Confining the equilibrium size of ¹Ag in two electrons on four charges 1/2 (R × 3R/2 rectangle)

Two electrons move in the continuum around fixed point charges: X(1), X(2), X(3) and X(4) go round a rectangle, whose side X(1)–X(2) is R and whose side X(2)–X(3) is 3R/2. In atomic units Ĥ = h₁ + h₂ + 1/r₁₂ + C/R, with h = −∇²/2 − (1/2)/r_X(1) − (1/2)/r_X(2) − (1/2)/r_X(3) − (1/2)/r_X(4). Here C/R is the centres' exact repulsion, so C is 2·(1/4)/1 + 2·(1/4)/1.5 + 2·(1/4)/1.803 ≈ 1.111. The point group is D2h, with X(1) at (−0.75, −0.50, 0)R, X(2) at (−0.75, 0.50, 0)R, X(3) at (0.75, 0.50, 0)R and X(4) at (0.75, −0.50, 0)R. E(R) is the lowest level in ¹Ag (totally symmetric). Where is its minimum, with the shape held fixed?

Bounds are rounded outwards (lower ones down, upper ones up), C is rounded down in the bound for small R, and each chord's constant term comes from its rounded slope. Gaps and percentages come from the printed numbers, and the gaps are rounded up.

At each size, h is replaced by certified lower bounds on its levels, and 1/r₁₂ by the smaller (Q r₁₂ Q)⁻¹ on a set Q of orbital pairs. That is Bazley's lower bound on E, and it also gives a ρ below the next level. A normalized ψ of K correlated Gaussians gives the upper bound λ, with residual r = (Ĥ − λ)ψ. For a shift c that makes Ĥ + c positive, (Ĥ − E)(Ĥ − ρ)/(Ĥ + c) ≥ 0. This weighted form of Temple's inequality puts E within the gap μ(ρ + c)/(ρ − λ) of λ, for a certified μ ≥ ⟨r|(Ĥ + c)⁻¹|r⟩, rounded up far enough to cover the rounding of λ. An uncertified scan with a small basis locates the well and guides the choice of sizes. At R = 1.5, where ρ = −0.295 and c = 1.79:

K | λ | weighted gap
8 | −0.5639 | 0.00214·1.495/0.2689 ≤ 0.0119
16 | −0.56481 | 0.000414·1.495/0.26981 ≤ 0.00230
32 | −0.564945 | 5.87×10⁻⁵·1.495/0.269945 ≤ 0.000326
64 | −0.5649647 | 6.10×10⁻⁶·1.495/0.2699647 ≤ 0.0000338
128 | −0.56496669 | 6.13×10⁻⁷·1.495/0.26996669 ≤ 0.00000340
256 | −0.564966875 | 9.48×10⁻⁸·1.495/0.269966875 ≤ 0.000000525

The well's lowest upper bound is U = −0.564966875, at R = 1.5. Other sizes, each with its own c, can do with fewer Gaussians where they lie well above that:

R | Bazley | ρ | K | λ | weighted gap | best lower bound L | seconds
0.45 | 0.2168 | 0.763 | 8 | 0.2442 | 0.00333·3.595/0.5188 ≤ 0.0231 | 0.2211 | 8.1
1 | −0.5254 | −0.151 | 16 | −0.50782 | 0.000377·1.989/0.35682 ≤ 0.00211 | −0.50993 | 8.1
1.37 | −0.5754 | −0.274 | 64 | −0.5626200 | 5.79×10⁻⁶·1.586/0.2886200 ≤ 0.0000319 | −0.5626519 | 18
1.47 | −0.5761 | −0.290 | 128 | −0.56485065 | 6.55×10⁻⁷·1.525/0.27485065 ≤ 0.00000364 | −0.56485429 | 46
1.493 | −0.5761 | −0.294 | 256 | −0.564959603 | 1.10×10⁻⁷·1.493/0.270959603 ≤ 0.000000607 | −0.564960210 | 170
1.498 | −0.5759 | −0.295 | 256 | −0.564965974 | 1.51×10⁻⁷·1.494/0.269965974 ≤ 0.000000836 | −0.564966810 | 160
1.5 | −0.5759 | −0.295 | 256 | −0.564966875 | 9.48×10⁻⁸·1.495/0.269966875 ≤ 0.000000525 | −0.564967400 | 180
1.504 | −0.5757 | −0.295 | 256 | −0.564965820 | 1.07×10⁻⁷·1.497/0.269965820 ≤ 0.000000594 | −0.564966414 | 160
1.512 | −0.5757 | −0.296 | 256 | −0.564952578 | 1.16×10⁻⁷·1.48/0.268952578 ≤ 0.000000639 | −0.564953217 | 160
1.55 | −0.5749 | −0.301 | 64 | −0.5646959 | 5.89×10⁻⁶·1.453/0.2636959 ≤ 0.0000325 | −0.5647284 | 18
1.7 | −0.5699 | −0.315 | 32 | −0.561161 | 6.63×10⁻⁵·1.362/0.246161 ≤ 0.000367 | −0.561528 | 13
2.4 | −0.5277 | −0.355 | 16 | −0.52257 | 0.000451·1.073/0.16757 ≤ 0.00289 | −0.52546 | 8.0
5 | −0.4022 | −0.321 | 8 | −0.4004 | 0.00256·0.677/0.0794 ≤ 0.0219 | −0.4022 | 8.5
11 | −0.3061 | −0.290 | 8 | −0.3047 | 0.00145·0.75/0.0147 ≤ 0.0740 | −0.3061 | 6.9

Scaling lengths by R turns R²Ĥ into a kinetic energy plus R times a fixed potential, so R²E is concave and lies above its chords. Between sizes a and b, R²(E − U) is therefore at least its own chord less |U|(R − a)(b − R). Give each size with L > U the reach w = R√((L − U)/|U|), rounded down. By Cauchy–Schwarz, E stays above U between two sizes whose reaches add up to more than the step between them:

R | L − U | w | w + next w, against the step
0.45 | 0.786066875 | 0.53 | 0.842 > 0.55
1 | 0.055036875 | 0.312 | 0.3996 > 0.37
1.37 | 0.002314975 | 0.0876 | 0.1083 > 0.1
1.47 | 0.000112585 | 0.0207 | 0.02582 > 0.023
1.493 | 0.000006665 | 0.00512 | 0.005628 > 0.005
1.498 | 0.000000065 | 0.000508 | —
1.5 | −0.000000525 | no reach | —
1.504 | 0.000000461 | 0.00135 | 0.00878 > 0.008
1.512 | 0.000013658 | 0.00743 | 0.03923 > 0.038
1.55 | 0.000238475 | 0.0318 | 0.1638 > 0.15
1.7 | 0.003438875 | 0.132 | 0.766 > 0.7
2.4 | 0.039506875 | 0.634 | 3.314 > 2.6
5 | 0.162766875 | 2.68 | 10.12 > 6
11 | 0.258866875 | 7.44 | —

For small R, uniting the centres and dropping the electrons' repulsion (1s², charge 2) gives E ≥ −4 + 1.1106/R, which is at least −0.30 up to R = 0.3. Its reach there is 0.205, and 0.735 > 0.15 joins it to R = 0.45. For large R, the lowest level of h is above −0.2316 at R = 11 and never falls on stretching (Lieb and Simon), so from there on E ≥ −0.4632 > U. Over all R, then, E is lowest between R = 1.498 and 1.504 (±0.20%). The chords there, rounded down to R²E ≥ 1.270474720 − 1.694434247R and 1.273730074 − 1.696604483R, keep E above −0.56496745 and −0.56496797, so that minimum is in [−0.56496797, −0.564966875]. The minimum is between 0.314966875 and 0.31496797 below separated centres with one 1s electron on a charge 1/2 and one 1s electron on another charge 1/2 (−1/8 − 1/8 = −0.25), a depth known to ±0.00017%. Other ways of breaking up, or of changing shape, may lie lower. Bazley's bounds alone first exceed U at R = 1 and 2.4, going outwards.